An exciton in a polarizable monolayer in a magnetic field

The Rytova–Keldysh attraction with screening length r₀ = 10 is v = ∫₀^∞ e^(−t) dt/√(r² + 100t²). In excitonic units the relative motion in the continuum plane has H = −½∇² + V, with V = −v + 0.125r² for equal masses and zero pseudomomentum in a field B = 1. Enclose E, the lowest level with angular momentum m = 2.

Bounds are rounded outwards (lower ones down, upper ones up), and coefficients so as to lower each tangent and raise the parabola. Gaps and percentages come from the printed numbers.

On radial functions, with measure r dr, H = −½(d²/dr² + (1/r)d/dr) + 2/r² + V. Near 0, v ≈ 0.1 ln(11.23/r) + 0.01r, and far out v ≈ 1/r − 100/r³. Since V ≥ −1/r, the Coulomb level with no nodes, n = 5/2, gives E ≥ −1²/(2·2.5²) = −2/25. V is convex in 1/r, so it lies above its tangent at r = 2.2, 1.716 − 2.846/r. Hence E ≥ 1.716 − 2.846²/(2·2.5²) ≥ 1.068. V is concave in r², so it lies below the parabola −0.212 + 0.1316r² that touches at r = 2.5. Its frequency is ω = √0.2632, so E ≤ −0.212 + 3ω ≤ 1.3271.

The positive function ψ = r² (r + 43)^(989) exp(−23.011r) has
  Hψ/ψ = V − 264.7530605 + 0.0275/r + 22815.379/(r + 43) − 488566/(r + 43)².
Interval arithmetic shows that this exceeds 1.3 everywhere, so by Barta's theorem E does too.
Some values, each from the unrounded v:
r | r·v | V | tangent | parabola | Hψ/ψ
0.07 | 0.0356 | −0.508 | −38.9 | −0.211 | 1.49
0.2 | 0.0809 | −0.400 | −12.5 | −0.207 | 1.33
0.6 | 0.179 | −0.254 | −3.03 | −0.165 | 1.32
1 | 0.251 | −0.126 | −1.13 | −0.0804 | 1.32
2 | 0.379 | 0.310 | 0.293 | 0.314 | 1.31
3 | 0.470 | 0.968 | 0.767 | 0.972 | 1.32
6 | 0.637 | 4.39 | 1.24 | 4.53 | 1.78
10 | 0.755 | 12.4 | 1.43 | 12.9 | 4.22

Temple's E ≥ ⟨H⟩ − variance/(ρ − ⟨H⟩) needs a floor ρ under all but one level of m = 2. The tangent at r = 2.6, with n = 7/2, gives 2.448 − 4.605²/(2·3.5²) ≥ 1.582. Counting nodes in a staircase below V gives ρ = 2.29. The trial φ = r² (1 + 1.6r)exp(−1.6r) has Hφ = r² (7.68 − 2.048r)exp(−1.6r) + Vφ, so ⟨H⟩ ≈ 0.7680 − 0.1829 + 0.7910 = 1.3761, the first term being kinetic, with variance 0.138. Subtracting 0.138/0.914 gives E ≥ 1.22.

Lehmann's and Ritz's bounds from r² (1 + αr)exp(−αr), with a geometric sequence of α chosen afresh in each row. The moments (uncertified) are Ritz's, and the variance is that of the mixture with the highest Temple bound. Gaps are relative to the last ⟨v⟩.
functions | first α | ratio | ⟨r⟩ | ⟨v⟩ | variance | lower | upper | gap/⟨v⟩ | seconds, given the α
1 | 1.6 | – | 2.36 | 0.183 | 0.14 | 1.22 | 1.38 | 0.88 | 0.007
2 | 2 | 1.2 | 2.29 | 0.183 | 0.050 | 1.288 | 1.333 | 0.25 | 0.008
3 | 1.4 | 1.2 | 2.33 | 0.182 | 0.023 | 1.305 | 1.325 | 0.11 | 0.01
5 | 1 | 1.3 | 2.33 | 0.182 | 0.012 | 1.3137 | 1.3207 | 0.038 | 0.01
8 | 2 | 1.2 | 2.32 | 0.182 | 6.8e-4 | 1.31838 | 1.31869 | 0.0017 | 0.02
12 | 1 | 1.2 | 2.32 | 0.182 | 4.0e-5 | 1.318622 | 1.318650 | 1.5e-4 | 0.03
17 | 0.6 | 1.2 | 2.32 | 0.182 | 1.5e-6 | 1.3186453 | 1.3186469 | 8.8e-6 | 0.04

So 1.3186453 ≤ E ≤ 1.3186469. Half of the variance comes from r < 2.5 with one function, and from r < 4.7 with 17. Relative to ⟨v⟩, the earlier lower bounds fall short of the best upper one by 768% (Coulomb), 138% (tangent) and 10% (Barta).

Varying r₀:
r₀ | tangent | parabola | lower | upper
3.5 | 0.95 | 1.2231 | 1.20294 | 1.20298
7 | 1.031 | 1.2929 | 1.28154 | 1.28158
10 | 1.068 | 1.3271 | 1.31864 | 1.31865
14 | 1.099 | 1.3567 | 1.35012 | 1.35016
28 | 1.151 | 1.4064 | 1.40282 | 1.40286